Bounds at every coupling for a Coulomb-plus-quadratic potential in three dimensions

A particle in three dimensions has H = −∇² + V with V = −1/r + gr² (ħ²/2m = 1). E₀ is its lowest energy. Enclose E₀ for every g > 0 between two values of a single function.

Bounds are rounded outwards (lower ones down, upper ones up). Percentage gaps come from the rounded numbers as printed.

The ground state has no node, so work among radial states. Here ∇²ψ = ψ″ + 2ψ′/r, with weight r².

With s = 1/⟨1/r⟩, the square ‖ψ′ + aψ‖² ≥ 0 at the best a puts the kinetic energy at or above 1/s², and ⟨r²⟩ ≥ s². So E₀ ≥ ε(g), the minimum of Φ(s) = gs² − 1/s + 1/s². Setting Φ′ = 0 gives
  g = 1/s⁴ − 1/(2s³) and ε = 2/s² − 3/(2s)
which is the global minimum, as Φ(t) − ε = (t − s)²[1/s² + g(t² + 2st)]/t².

The state ψ = e^(−ar) with a = 1/s saturates the first inequality, but has ⟨r²⟩ = 3/a² = 3s². So ε(g) ≤ E₀ ≤ ε(3g), and as g → ∞ the ratio of the bounds tends to 3^(1/2) ≈ 1.73. At g = 1/10, 1 and 10, Φ is least near s = 1.345, 0.8675 and 0.5214, and at 3 times those couplings near 1.105, 0.6843 and 0.4039.

At three couplings, the last bounds on E₀ and their gap as a share of the kinetic energy are
g | lower | upper | numerical (uncertified) | kinetic energy (uncertified) | gap
1/10 | −0.010 | 0.281 | 0.220 | 0.740 | 39%
1 | 0.92 | 2.08 | 1.79 | 1.88 | 62%
10 | 4.4 | 8.6 | 7.4 | 5.33 | 79%